Masses 1, 5 and 5 with charges 1, 2 and 3 in a 3D trap, at coupling 0.2

In the 3D continuum (ħ = 1), with no exchange symmetry imposed,
H = p₁²/2 + p₂²/10 + p₃²/10 + r₁²/2 + r₂² + 3r₃²/2 + 0.4/r₁₂ + 0.6/r₁₃ + 1.2/r₂₃.
Bound the lowest energy E.

Final and intermediate bounds are rounded outwards (lower ones down, upper ones up), with their coefficients rounded in the safe direction. Gaps come from the printed bounds.

1. No repulsion. Dropping the positive repulsion leaves independent oscillators, so E ≥ (3/2)(1 + √10/5 + √15/5) ≥ 3.610.

2. Tangents. By convexity in r², g/r ≥ 3g/(2d) − gr²/(2d³):
d = 1.6: 0.4/r₁₂ ≥ 0.375 − 0.098r₁₂²/2
d = 1.5: 0.6/r₁₃ ≥ 0.6 − 0.178r₁₃²/2
d = 1.2: 1.2/r₂₃ ≥ 1.5 − 0.695r₂₃²/2
The potential is then at least 2.475 + Σ Kᵢⱼrᵢ·rⱼ/2, with K = [0.724, 0.098, 0.178; 0.098, 1.207, 0.695; 0.178, 0.695, 2.127].

3. A sum of squares. For symmetric B and the mass matrix M, Σ ‖(∇ⱼ + (Br)ⱼ)ψ‖²/(2mⱼ) ≥ 0 says that the kinetic energy plus r·BM⁻¹Br/2 is at least (3/2)Σ Bᵢᵢ/mᵢ. B = [0.84, 0.06, 0.11; 0.06, 2.36, 0.62; 0.11, 0.62, 3.18] leaves
K − BM⁻¹B = [0.01526, 0.00564, 0.0082; 0.00564, 0.0126, 0.00144; 0.0082, 0.00144, 0.01554],
which is diagonally dominant, hence nonnegative. Dropping it, E ≥ 2.475 + (3/2)(0.84 + 2.36/5 + 3.18/5) = 5.397.

4. A Gaussian trial state. In exp(−r·Cr/20), ⟨pᵢ²⟩ = 0.15Cᵢᵢ, and each Cartesian component has the covariance 5C⁻¹. A component of rᵢⱼ has the variance σ² = 5(C⁻¹ᵢᵢ + C⁻¹ⱼⱼ − 2C⁻¹ᵢⱼ), and ⟨1/rᵢⱼ⟩ = √(2/π)/σ. Take C = [8, 1, 1; 1, 22, 7; 1, 7, 31], whose leading minors are 8, 175, 5025, with C⁻¹ = [633, −24, −15; −24, 247, −55; −15, −55, 175]/5025.
Kinetic energy: 0.075(8 + 22/5 + 31/5) = 1.395
Trap: (15/2)(633 + 2·247 + 3·175)/5025 ≤ 2.4657
Repulsion: √(2010/π)·(0.4/√928 + 0.6/√838 + 1.2/√532) ≤ 2.1724
So E ≤ 1.395 + 2.4657 + 2.1724 ≤ 6.034.

Result: 5.397 ≤ E ≤ 6.034. The gap is 26.3% of the trial energy's rise above step 1, 2.424.

Second case. With no exchange symmetry imposed,
H = p₁²/2 + p₂²/10 + p₃²/10 + r₁²/2 + r₂² + 3r₃²/2 + 1/r₁₂ + 1.5/r₁₃ + 3/r₂₃.

1. No repulsion. As in the last case.

2. Tangents. By convexity in r², g/r ≥ 3g/(2d) − gr²/(2d³):
d = 1.8: 1/r₁₂ ≥ 0.8333 − 0.172r₁₂²/2
d = 1.7: 1.5/r₁₃ ≥ 1.3235 − 0.306r₁₃²/2
d = 1.5: 3/r₂₃ ≥ 3 − 0.889r₂₃²/2
The potential is then at least 5.1568 + Σ Kᵢⱼrᵢ·rⱼ/2, with K = [0.522, 0.172, 0.306; 0.172, 0.939, 0.889; 0.306, 0.889, 1.805].

3. A sum of squares. B = [0.71, 0.12, 0.22; 0.12, 1.94, 0.91; 0.22, 0.91, 2.81] leaves
K − BM⁻¹B = [0.00534, 0.0002, 0.00432; 0.0002, 0.00626, −0.0019; 0.00432, −0.0019, 0.01176],
which is diagonally dominant, hence nonnegative. Dropping it, E ≥ 5.1568 + (3/2)(0.71 + 1.94/5 + 2.81/5) ≥ 7.646.

4. A Gaussian trial state. Take C = [7, 1, 2; 1, 18, 10; 2, 10, 27], whose leading minors are 7, 125, 2643, with C⁻¹ = [386, −7, −26; −7, 185, −68; −26, −68, 125]/2643.
Kinetic energy: 0.075(7 + 18/5 + 27/5) = 1.2
Trap: (15/2)(386 + 2·185 + 3·125)/2643 ≤ 3.2095
Repulsion: √(1057.2/π)·(1/√585 + 1.5/√563 + 3/√446) ≤ 4.5241
So E ≤ 1.2 + 3.2095 + 4.5241 ≤ 8.934.

Result: 7.646 ≤ E ≤ 8.934. The gap is 24.2% of the trial energy's rise above step 1, 5.324.

Third case. With no exchange symmetry imposed,
H = p₁²/2 + p₂²/10 + p₃²/10 + r₁²/2 + r₂² + 3r₃²/2 + 2/r₁₂ + 3/r₁₃ + 6/r₂₃.

1. No repulsion. Dropping the positive repulsion leaves independent oscillators, so E ≥ (3/2)(1 + √10/5 + √15/5) ≥ 3.61.

2. Tangents. By convexity in r², g/r ≥ 3g/(2d) − gr²/(2d³):
d = 2: 2/r₁₂ ≥ 1.5 − 0.25r₁₂²/2
d = 2: 3/r₁₃ ≥ 2.25 − 0.375r₁₃²/2
d = 1.83: 6/r₂₃ ≥ 4.918 − 0.980r₂₃²/2
The potential is then at least 8.668 + Σ Kᵢⱼrᵢ·rⱼ/2, with K = [0.375, 0.25, 0.375; 0.25, 0.77, 0.98; 0.375, 0.98, 1.645].

3. A sum of squares. B = [0.58, 0.2, 0.3; 0.2, 1.53, 1.13; 0.3, 1.13, 2.54] leaves
K − BM⁻¹B = [0.0126, 0.005, 0.0034; 0.005, 0.00644, 0.00018; 0.0034, 0.00018, 0.0093],
which is diagonally dominant, hence nonnegative. Dropping it, E ≥ 8.668 + (3/2)(0.58 + 1.53/5 + 2.54/5) ≥ 10.75.

4. A Gaussian trial state. Take C = [6, 2, 3; 2, 15, 12; 3, 12, 25], whose leading minors are 6, 86, 1295, with C⁻¹ = [231, −14, −21; −14, 141, −66; −21, −66, 86]/1295.
Kinetic energy: 0.075(6 + 15/5 + 25/5) = 1.05
Trap: (15/2)(231 + 2·141 + 3·86)/1295 ≤ 4.466
Repulsion: √(518/π)·(2/√400 + 3/√359 + 6/√359) ≤ 7.384
So E ≤ 1.05 + 4.466 + 7.384 = 12.9.

Result: 10.75 ≤ E ≤ 12.9. The gap is 23.1% of the trial energy's rise above step 1, 9.29.